Bottom of the lowest band, from local energies, in a square lattice with plane group p4

A particle in the infinite continuum has H = −∇² + V, where

V = 0.5 C₁ + 0.6 C₂ − 0.2 C₃
C₁ = cos x + cos y
C₂ = cos x cos y
C₃ = cos(3x + y) + cos(x − 3y)

Lengths are in units of a/2π and energies of (2πħ/a)²/2m, for a square of side a. Reciprocal vectors G = (h, j) have integer entries, and |G|² = h² + j². Bound the least energy E₀, which is measured from V's mean.

Bounds are rounded outwards (lower ones down, upper ones up). Percentages come from the printed numbers.

Term by term V ≥ −(0.5×2 + 0.6×1 + 0.2×2) = −2, and subdividing the cell proves V ≥ v = −0.833. To improve on E₀ ≥ −0.833, write H = (∇ + ∇S)†·(∇ + ∇S) + ε, with S real and periodic. Here ε = V + ∇²S − |∇S|² is the local energy of exp(−S). The first term is nonnegative and annihilates exp(−S), so min ε ≤ E₀ ≤ max ε (Barta).

Build S from C₁, C₂ and C₃. Each symmetrized wave C below has −∇²C = tC, so its coefficient in ∇Cᵢ·∇Cⱼ is that in CᵢCⱼ times (tᵢ + tⱼ − t)/2.

wave | t | size at most
C₁ | 1 | 2
C₂ | 2 | 1
C₃ | 10 | 2
C₄ = cos 2x + cos 2y | 4 | 2
C₅ = cos(2x + y) + cos(x − 2y) | 5 | 2
C₆ = cos(2x − y) + cos(x + 2y) | 5 | 2
C₇ = cos 2x cos 2y | 8 | 1
C₈ = cos 3x + cos 3y | 9 | 2
C₉ = cos(3x + 2y) + cos(2x − 3y) | 13 | 2
C₁₀ = cos 4x + cos 4y | 16 | 2
C₁₁ = cos(4x + y) + cos(x − 4y) | 17 | 2
C₁₂ = cos(4x + 2y) + cos(2x − 4y) | 20 | 2
C₁₃ = cos(4x − 2y) + cos(2x + 4y) | 20 | 2
C₁₄ = cos(6x + 2y) + cos(2x − 6y) | 40 | 2

C₁² = 1 + 2 C₂ + (1/2) C₄, so |∇C₁|² = 1 − (1/2) C₄
C₁C₂ = (1/2) C₁ + (1/4) C₅ + (1/4) C₆, so ∇C₁·∇C₂ = (1/2) C₁ − (1/4) C₅ − (1/4) C₆
C₁C₃ = (1/2) C₅ + (1/2) C₈ + (1/2) C₉ + (1/2) C₁₁, so ∇C₁·∇C₃ = (3/2) C₅ + (1/2) C₈ − (1/2) C₉ − (3/2) C₁₁
C₂² = 1/4 + (1/4) C₄ + (1/4) C₇, so |∇C₂|² = 1/2 − (1/2) C₇
C₂C₃ = (1/4) C₄ + (1/2) C₇ + (1/4) C₁₀ + (1/4) C₁₂, so ∇C₂·∇C₃ = C₄ + C₇ − (1/2) C₁₀ − C₁₂
C₃² = 1 + C₁₃ + (1/2) C₁₄, so |∇C₃|² = 10 − 5 C₁₄

For S = s₁C₁ + s₂C₂ + s₃C₃, ε has mean −s₁² − 0.5 s₂² − 10 s₃², and its terms include C₁ times 0.5 − s₁ − s₁s₂, C₂ times 0.6 − 2 s₂ and C₃ times −0.2 − 10 s₃.

The coefficients 0.5, 0.3 and −0.02 would make ∇²S cancel V. Tuned for a term-by-term estimate, S = 0.38 C₁ + 0.3 C₂ − 0.02 C₃ gives
ε = −0.1934 + 0.006 C₁ + 0.0842 C₄ + 0.0798 C₅ + 0.057 C₆ + 0.057 C₇ + 0.0076 C₈ − 0.0076 C₉ − 0.006 C₁₀ − 0.0228 C₁₁ − 0.012 C₁₂ + 0.002 C₁₄.
The waves add up to at most 0.6270 in size, so E₀ ≥ −0.821.

Tuned for the true minimum, S = 0.28 C₁ + 0.19 C₂ − 0.02 C₃ gives
ε = −0.10045 + 0.1668 C₁ + 0.22 C₂ + 0.0468 C₄ + 0.0434 C₅ + 0.0266 C₆ + 0.02565 C₇ + 0.0056 C₈ − 0.0056 C₉ − 0.0038 C₁₀ − 0.0168 C₁₁ − 0.0076 C₁₂ + 0.002 C₁₄.
Subdivision proves −0.249 ≤ ε ≤ 0.67 everywhere.

Since min ε is concave in S, it can be maximized numerically, and then proved by subdivision. The listed waves join S in order of their terms' sizes in the last ε above. The shortfall is measured from the upper end of −0.184074 ≤ E₀ ≤ −0.184073, which Ritz's method and a Schur complement give in 418 fully symmetric functions (the ground state is positive, so it has that symmetry).

waves in S | rounded coefficients of C₁, C₂, C₃ | E₀ ≥ | relative shortfall | time
C₁, C₂ and C₃ | 0.27, 0.18, −0.020 | −0.2463 | 34% | 36 ms
+ C₄, C₅ | 0.33, 0.23, −0.019 | −0.2260 | 23% | 47 ms
+ C₆, C₇, C₁₁ | 0.35, 0.25, −0.019 | −0.2097 | 14% | 46 ms
+ C₈, C₉, C₁₀, C₁₂, C₁₃, C₁₄ | 0.36, 0.25, −0.019 | −0.1899 | 3.2% | 0.2 s
+ 14 more from the previous row's ε | 0.37, 0.27, −0.019 | −0.18477 | 0.38% | 0.8 s

Add one wave to C₁, C₂ and C₃ and optimize again, for six of the eleven others. C₅ with a rounded coefficient of 0.0059 gives E₀ ≥ −0.2321 (removing 23% of the shortfall), C₆ with −0.0041 gives −0.2406 (9.2%) and C₁₁ with −0.00084 gives −0.2363 (16%). C₄, C₇ and C₁₂ each remove little or nothing.

Second-order perturbation theory gives −0.5²×1/1 − 0.6²×(1/4)/2 − 0.2²×1/10 ≈ −0.2990, which is provably too low, by about 62% of |E₀|.